Weighted clusters for the mixed-spin (1/2, 1) Heisenberg model on the rhombus-decorated trellis lattice, J = (0.6, 1, 0.6)

Spins 1/2 (A, C and D sites) and 1 (B sites) sit on the infinite trellis lattice with every bond replaced by two paths of two bonds. Its 2D cell has twelve sites (A1, A2, B1 to B4, C1 to C4, D1, D2), and B1(1,0) is B1 shifted by (1,0) cells. Each cell's 20 bonds form three symmetry classes:
class 1, J₁ = 0.6: A1–B1, A1–B1(1,0), A1–B2, A1–B2(−1,0), A2–B3, A2–B3(1,0), A2–B4, A2–B4(1,0) (making one-dimensional strands)
class 2, J₂ = 1: A1–C1, A1–C2, A1–C3, A1–C4(1,0), A2–C1(−1,0), A2–C2, A2–C3, A2–C4 (making one-dimensional strands)
class 3, J₃ = 0.6: A1–D1(0,1), A1–D2(0,1), A2–D1, A2–D2 (making squares)
H = Σ J Sᵢ·Sⱼ counts each bond once, with ħ = 1. Bound the ground-state energy per site, e.

Bounds are rounded outwards (lower ones down, upper ones up). Gaps and percentages come from the printed numbers.

Let c₁, c₂, c₃ be the means of ⟨S·S⟩ over each class. Then e = 0.4 c₁ + (2/3)c₂ + 0.2 c₃. Adding angular momenta shows 4c₂ + 2c₃ ≥ −2 on a six-arm star (A1, C1, C2, C3, C4(1,0), D1(0,1), D2(0,1)), 4c₁ + 4c₂ ≥ −7/2 on an eight-arm star and 4c₁ + 4c₂ + 2c₃ ≥ −4 on a ten-arm star. Multiplying by 1/15, 1/15 and 1/30 and summing gives e ≥ −0.5000.

Any state bounds e from above. These repeat a unit along the given cell vectors, perhaps with commuting or disjoint gates on top, so that interval arithmetic can evaluate them on the infinite lattice.
optimized unit | repeated by | e ≤
twelve unentangled spins | (1,0) (0,1) | −0.4166
twelve spins with 20 commuting gates exp(−iθSᶻSᶻ), one a bond, in local axes | (1,0) (0,1) | −0.4751
one 13-site and one 11-site cluster | (1,0) (1,−2) | −0.4551
one 12-site cluster joined by one 4-site and one 3-site gate | (1,0) (0,1) | −0.4710

For Anderson's cluster bound, spread one cell's total couplings, 4.8 for c₁, 8 for c₂ and 2.4 for c₃, over the matching terms in a cluster, to make an operator W. Averaged over its symmetry copies, ⟨W⟩ = 12e in the ground state, so e ≥ λ/12 for its lowest eigenvalue λ. The weights can be tuned, and other terms added with weights that cancel over equivalent places, since neither changes that average. These are six of 44 clusters tried with tuned weights, each the best trade-off of bound and simplicity in its size range, except V, picked as a weaker contrast:
I, a class-1 bond with three of its ten neighbours: A1, B1, C2, D2(0,1), C1
II, D1 with its two neighbours and four further sites: D1, A1(0,−1), A2, B2(0,−1), B2(−1,−1), C3(0,−1), C4(1,−1)
III, a class-3 bond with seven of its ten neighbours: A1, D1(0,1), D2(0,1), B2, B2(−1,0), C3, C4(1,0), C1, C2
IV, A1 with its ten neighbours: A1, D1(0,1), D2(0,1), C1, C2, C3, C4(1,0), B1, B2, B1(1,0), B2(−1,0)
V, a class-1 square with eight of its 16 neighbours: A1, B1, A1(−1,0), B2(−1,0), C2, C3, C4, C1(−1,0), D1(0,1), D2(0,1), D1(−1,1), D2(−1,1)
VI, A1 with its ten neighbours and two further sites: A1, D1(0,1), D2(0,1), C1, C2, C3, C4(1,0), A2, A2(1,0), B1, B2, B1(1,0), B2(−1,0)

The table has certified lower bounds on e, with the number of free weights in brackets. The gap is from a row's best bound to the best trial state's energy, relative to that energy's magnitude, 0.4751.
cluster | sites | bonds by class | equal weights | tuned weights | added pair terms | added four-site terms | gap | seconds
I | 5 | 1+2+1 | −0.5925 | −0.5925 (1) | −0.5925 (2) | −0.5925 (3) | 25% | <0.1
II | 7 | 2+2+2 | −0.5793 | −0.5447 (1) | none free | none free | 15% | <0.1
III | 9 | 2+4+2 | −0.5043 | −0.5043 (2) | −0.5043 (5) | −0.5043 (29) | 6.1% | 0.1
IV | 11 | 4+4+2 | −0.4804 | none free | none free | none free | 1.1% | 0.2
V | 12 | 4+4+4 | −0.5373 | none free | none free | none free | 13% | 0.2
VI | 13 | 4+8+2 | −0.5291 | −0.4800 (1) | none free | not run | 1.0% | 7
On VI, tuned weights close 91% of the gap from −0.5291 and added pair terms none. The 11 sites of IV beat the 12 of V by 0.0569.

Number the sites of IV from 1 to 11. Equal weights put 1.2 for c₁ on 1–8, 1–9, 1–10, 1–11; 2 for c₂ on 1–4, 1–5, 1–6, 1–7; 1.2 for c₃ on 1–2, 1–3. For total Sᶻ = 9/2, 11/2, 13/2, 15/2, W's lowest levels are −5.7639, −5.7639, −5.7639, 5.0000, and no other sector goes below the least of them. Interval Cholesky factorization proves W ≥ −5.7639, so e ≥ −0.4804.

The best lower bound is the table's entry for VI with tuned weights, whose certificate isn't printed. So −0.4800 ≤ e ≤ −0.4751, which is 0.0585 to 0.0634 below the unentangled state's −0.4166. Quantum Monte Carlo on 864 sites at temperature 1/20 gives an uncertified −0.4760 ± 0.0001, 82% of the way from the lower bound to the upper.
uncertified mean | optimum of cluster VI | best trial state | difference × coefficient in e
c₁ | −0.5441 | −0.5440 | 0.00004
c₂ | −0.3119 | −0.3048 | 0.0047
c₃ | −0.2721 | −0.2720 | 0.00002
The last column adds up to 0.0048, which differs from cluster VI's gap of 0.0049 owing to rounding.

Reusing cluster IV, without added terms, at other values of J₁ gives these bounds, beside its uncertified means:
J₁ | e ≥ | c₁ | c₂ | c₃
0 | −0.2928 | 0.09 | −0.36 | −0.27
0.2 | −0.3465 | −0.45 | −0.35 | −0.28
0.4 | −0.4103 | −0.51 | −0.33 | −0.28
0.8 | −0.5542 | −0.56 | −0.30 | −0.26
1 | −0.6304 | −0.58 | −0.29 | −0.26
1.4 | −0.7873 | −0.60 | −0.27 | −0.25
Used as a trial state at another J₁, the original ground state has energy e + ((2/3)c₁)(J₁ − 0.6), which can't be below that row's bound. Since e ≤ −0.4751, J₁ = 1 gives c₁ ≥ (−0.6304 + 0.4751)/(4/15) ≥ −0.583 and J₁ = 0.4 gives c₁ ≤ (−0.4103 + 0.4751)/(−2/15) ≤ −0.486.